Lower bounds from spin-reflection positivity for a C₁₂H₁₀ hydrocarbon with one square and one hexagon in the Hubbard model

The molecule is C₁₂H₁₀, with the SMILES C=CC1=C2C=CC(=C)C=C2C1=C. Its 12 carbons, numbered in that order, have one π orbital each, and the 13 bonds are 1–2–…–8, 9–10–11–12, 3–11, 4–10 and 7–9. The Hamiltonian is H = −Σ tᵢⱼhᵢⱼ + U Σ nᵢ↑nᵢ↓, where hᵢⱼ = Σσ (c†ᵢσ cⱼσ + h.c.) hops along a bond. The hopping tᵢⱼ is 1.1 on 1–2, 3–4, 5–6, 7–8, 9–10 and 11–12, and 0.9 on the other bonds, with U = 1.5.

E(M) is the lowest energy of this finite lattice model with 12 π electrons and Sᶻ = M, that is, with total spin at least M. We certify these energies and the spin gap.

Bounds are rounded outwards (lower ones down, upper ones up), unless marked ≈. Differences and percentages come from the printed numbers, and errors marked < are rounded up.

Atoms 1, 3, 5, 7, 10 and 12 form one sublattice, against six in the other, and we start from half the difference, M = 0. Exchange particles and holes for the down spins, with a sign on one sublattice. A state becomes a 924×924 matrix W, indexed by the occupations a of six up electrons and b of six down holes. H acts as L(W) = TW + WT + D∘W, where T is the spinless hopping, ∘ multiplies entries, and D(a, b) = 9 − 1.5a·b. The cross term is minus a Gram matrix.

Replacing a Hermitian W by |W| can't raise that term and changes no other, so some lowest state has W₀ ⪰ 0 (Lieb). If W ≻ 0 and L(W) ⪰ eW, then E(0) tr(W₀W) = tr(W₀L(W)) ≥ e tr(W₀W). This matrix form of Barta's bound needs only 924×924 factorizations for 853,776 amplitudes. The Hückel levels are ±2.435, ±1.786, ±1.331, ±1.142, ±0.786 and ±0.341. W = 1 has L(W) = 2T, so the lowest six give e ≈ 2×(−7.821) = −15.642. The best determinant found gives −11.14206 and a converged Lanczos vector −11.69246. Errors below are measured from the latter, as shares of the correlation energy between the two, 0.55040.

The matrix exp(−βT) is a projected spin-density-wave state, and multiplying its entries by exp(−gD), a Gutzwiller factor, keeps it positive. With tr W² = 1 and δ = 10⁻⁷ added to the diagonal, the largest e and the Rayleigh quotient bracket E(0) (a dash is below −100):

β | g = 0 | g = 0.05 | g = 0.1 | g = 0.2 | g = 0.3
0.3 | [−13.3, −6.7] | [−13.5, −6.4] | [−13.6, −6.0] | [−13.8, −5.4] | [−14.0, −4.7]
0.5 | [−12.54, −9.0] | [−12.66, −8.7] | [−12.8, −8.4] | [−13.1, −7.8] | [−13.3, −7.1]
0.7 | [−16.3, −10.2] | [−12.22, −10.0] | [−12.33, −9.8] | [−12.58, −9.3] | [−12.9, −8.7]
1.5 | [–, −11.23] | [−42, −11.37] | [−20.1, −11.44] | [−11.95, −11.39] | [−12.19, −11.09]
3 | [–, −11.19] | [−61, −11.41] | [−32, −11.56] | [−27, −11.652] | [−23, −11.48]
10 | [–, −11.14] | [–, −11.36] | [–, −11.52] | [–, −11.628] | [–, −11.48]

The best lower bound here, at β = 1.5 and g = 0.2, errs by 47%, and the best upper bound, at β = 3 and g = 0.2, by 7.4%. The latter state's own lower bound is worse than that of W = 1. Lanczos vectors grown from W = 1 needn't be positive, so δ is tuned for their lower bounds.

steps | least eigenvalue of W | δ | E(0) ≥ | error | E(0) ≤ | error
4 | −0.04 | 0.1 | −13.58 | 343% | −8.812 | 523%
8 | −0.01 | 0.1 | −12.19 | 90% | −11.323 | 67%
12 | −0.009 | 0.1 | −12.80 | 201% | −11.670 | 4.1%
16 | −5×10⁻⁴ | 0.03 | −13.31 | 294% | −11.69149 | 0.18%
24 | −2×10⁻⁵ | 3×10⁻⁴ | −11.783 | 16% | −11.69246 | <0.002%

After 74 Lanczos steps, W's eigenvalues begin 0.933, 0.201, 0.146, 0.137 and 0.122, and eight of the 924 are below 10⁻⁷. With δ = 10⁻⁷ it proves −11.69249 ≤ E(0) ≤ −11.69246, in 9.0 s. Other sectors go the same way.

M | size of W | free electrons | E(M) ≥ | E(M) ≤ | E(M) − E(M − 1)
0 | 924 | −15.642 | −11.6925 | −11.6924 | –
1 | 792 | −14.960 | −11.1651 | −11.1650 | [0.5273, 0.5275]
2 | 495 | −13.388 | −9.9713 | −9.9712 | [1.1937, 1.1939]
3 | 220 | −11.104 | −8.2131 | −8.2130 | [1.7581, 1.7583]
4 | 66 | −8.442 | −6.3004 | −6.3003 | [1.9126, 1.9128]
5 | 12 | −4.870 | −3.6640 | −3.6639 | [2.6363, 2.6365]
6 | 1 | 0.000 | 0.0000 | 0.0000 | [3.6639, 3.6640]

So the ground state is a singlet, and the lowest state of higher spin is 0.5273 to 0.5275 above it, against 0.682 for free electrons.